Ising model on the triangular lattice: how to share the energy among clusters

The infinite triangular lattice consists of the integer points (x, y), with metric R² = x² + xy + y². Each site has a spin σ = ±1, and H = Σ J σᵢσⱼ − Σ h σᵢ, counting each pair once, with couplings labelled by symmetry class.

class | R² | example | pairs per site
1 | 1 | (0,0) to (1,0) | 3
2 | 3 | (0,0) to (1,1) | 3
4 | 7 | (0,0) to (2,1) | 6

Bound the ground-state energy per site, E₀, for (J₁, J₂, J₄, h) = (8, 1, −1, 9), (4, 2, −1, 13) and (8, 1, −1, 22).

Lower bounds given as decimals are rounded down. Gaps come from the printed bounds.

With spatial averages M = ⟨σ⟩ and C = ⟨σᵢσⱼ⟩, the energy per site is E = 3J₁C₁ + 3J₂C₂ + 6J₄C₄ − hM. If a cluster's energy ε averages to E over its symmetry images, then E₀ ≥ min ε. Equal shares divide each coefficient by the number of such terms in the cluster. Optimized shares, from a linear program, move weight between terms that are congruent under the lattice's symmetries. Consistent marginals also allow differences of congruent products that are not in H, which average to zero too. Every bound is checked exactly on all states. The clusters need not be nested, and a site's letter also stands for its value.

sites | cluster | terms in M, C₁, C₂, C₄ | states up to symmetry
6 | a (0,0), b (4,0), c (1,1), d (2,1), e (1,2), f (0,4) | 6, 3, 3, 6 | 20
8 | a (0,−1), b (2,−1), c (−1,0), d (0,0), e (1,0), f (2,0), g (−1,1), k (1,1) | 8, 11, 6, 6 | 88
10 | a (1,−1), b (2,−1), c (0,0), d (1,0), e (2,0), f (0,1), g (1,1), k (2,1), l (0,2), m (1,2) | 10, 19, 11, 6 | 312
13 | a (2,−1), b (0,0), c (1,0), d (2,0), e (3,0), f (0,1), g (1,1), k (2,1), l (−1,2), m (0,2), o (1,2), p (2,2), r (0,3) | 13, 24, 18, 12 | 828

The 6-site cluster can be checked by hand. The table below lists its states up to symmetry, with their sums of the terms in M, C₁, C₂, C₄, and their energies.
For (8, 1, −1, 9), equal shares for (M, C₁, C₂, C₄) are (−3/2, 8, 1, −1), which gives ε₁ ≥ −15. Adding (1/2)(a + b + f) − (1/2)(c + d + e), which averages to 0, gives ε₁′ ≥ −14.
For (4, 2, −1, 13), equal shares are (−13/6, 4, 2, −1), which gives ε₂ ≥ −38/3. Adding (1/6)(a + b + f) − (1/6)(c + d + e), which averages to 0, gives ε₂′ ≥ −37/3.
For (8, 1, −1, 22), equal shares are (−11/3, 8, 1, −1), which gives ε₃ ≥ −71/3. Adding (8/3)(a + b + f) − (8/3)(c + d + e), which averages to 0, gives ε₃′ ≥ −55/3.

abcdef | sums of its terms | 2ε₁ | ε₁′ | 6ε₂ | 3ε₂′ | 3ε₃ | 3ε₃′
++++++ | 6, 3, 3, 6 | 24 | 12 | −6 | −3 | −3 | −3
+++++− | 4, 3, 1, 2 | 34 | 16 | 20 | 9 | 25 | 9
++++−+ | 4, −1, 1, 2 | −30 | −14 | −76 | −37 | −71 | −55
++++−− | 2, −1, 3, −2 | −12 | −6 | −2 | −1 | −31 | −31
+++−+− | 2, −1, −1, 2 | −28 | −14 | −74 | −37 | −55 | −55
+++−−+ | 2, −1, −1, −2 | −20 | −8 | −50 | −23 | −43 | −11
+++−−− | 0, −1, 1, −2 | −10 | −4 | 0 | 1 | −15 | 1
++−−+− | 0, −1, −3, 2 | −26 | −12 | −72 | −35 | −39 | −23
++−−−+ | 0, 3, −3, −6 | 54 | 30 | 72 | 39 | 81 | 129
++−−−− | −2, 3, −1, −2 | 56 | 30 | 98 | 51 | 97 | 129
+−+++− | 2, 3, −1, −2 | 44 | 20 | 46 | 21 | 53 | 21
+−++−− | 0, −1, 1, −2 | −10 | −6 | 0 | −1 | −15 | −31
+−+−−− | −2, −1, 3, −2 | 0 | 0 | 50 | 25 | 13 | 13
+−−++− | 0, −1, −3, 2 | −26 | −14 | −72 | −37 | −39 | −55
+−−+−− | −2, −1, −1, 2 | −16 | −8 | −22 | −11 | −11 | −11
+−−−−− | −4, 3, 1, 2 | 58 | 30 | 124 | 63 | 113 | 129
−−+++− | 0, 3, −3, −6 | 54 | 24 | 72 | 33 | 81 | 33
−−++−− | −2, −1, −1, −2 | −8 | −6 | 2 | −1 | 1 | −31
−−+−−− | −4, −1, 1, 2 | −6 | −4 | 28 | 13 | 17 | 1
−−−−−− | −6, 3, 3, 6 | 60 | 30 | 150 | 75 | 129 | 129

For (8, 1, −1, 9), take σ = −1 only where x − y ≡ 0, 1 mod 4 (4-site cell). Its moments (M, C₁, C₂, C₄) are (0, −1/3, 1/3, 1/3), so E₀ ≤ −9. The table gives a lowest state of each cluster under equal shares, and its lower bounds. Gaps, in brackets, are relative to the ordering energy (a uniformly random configuration’s energy minus this one’s), 9. An entry “same” repeats the bound to its left.

sites | lowest state | equal | optimized | marginals
6 | ++++−+ | −15 (67%) | −14 (56%) | same
8 | +−−−+++− | −157/11 (59%) | −65/6 (20%) | −360/37 (8.1%)
10 | +++−++−+++ | −11.845 (32%) | −9.296 (3.3%) | −9
13 | ++−+−−−++++−− | −165/13 (41%) | −1056/115 (2.0%) | −9

So E₀ = −9. On 6 sites equal shares pick ++++−+, which, averaged over the cluster's symmetries, gives ⟨c⟩ = 1/3 but ⟨a⟩ = 1, although these are congruent.

For (4, 2, −1, 13), take σ = −1 only where 2x − y ≡ 0, 1 mod 7 (7-site √7×√7 cell). Its moments are (3/7, 1/21, 1/21, 11/21), so E₀ ≤ −55/7. Gaps, in brackets, are relative to the ordering energy, 55/7.

sites | lowest state | equal | optimized | marginals
6 | ++++−+ | −38/3 (61%) | −37/3 (57%) | same
8 | +++−−+++ | −343/22 (98%) | −511/59 (10%) | −43/5 (9.5%)
10 | +++−+−−+++ | −13.468 (71%) | −41/5 (4.4%) | −55/7
13 | ++++−−−++−+++ | −31/3 (32%) | −103/13 (0.84%) | −55/7

So E₀ = −55/7.

For (8, 1, −1, 22), take σ = −1 only at (0,0), (3,0), (1,1), (0,2), (2,2), (2,3), with periods (4,0), (0,4) (16-site 4×4 cell). Its moments are (1/4, −1/4, 1/4, 1/4), so E₀ ≤ −49/4. Gaps, in brackets, are relative to the ordering energy, 49/4.

sites | lowest state | equal | optimized | marginals
6 | ++++−+ | −71/3 (93%) | −55/3 (50%) | same
8 | +++−−+++ | −222/11 (65%) | −199/15 (8.3%) | −13 (6.1%)
10 | +++−++−+++ | −19.645 (60%) | −237/19 (1.8%) | −49/4
13 | +++−+−++++−++ | −193/13 (21%) | −309/25 (0.90%) | −49/4

So E₀ = −49/4. On 8 sites optimized shares still allow +++++−−+ (2/15), ++++−+−+ (4/15), +++−+−++ (4/15), +−++++−+ (1/5) and +−−++++− (2/15), which give ⟨ace⟩ = 1/5 but ⟨abd⟩ = −1/3.

The linear programs for the two largest clusters took 0.3 s on 10 sites and 0.6 s on 13 sites.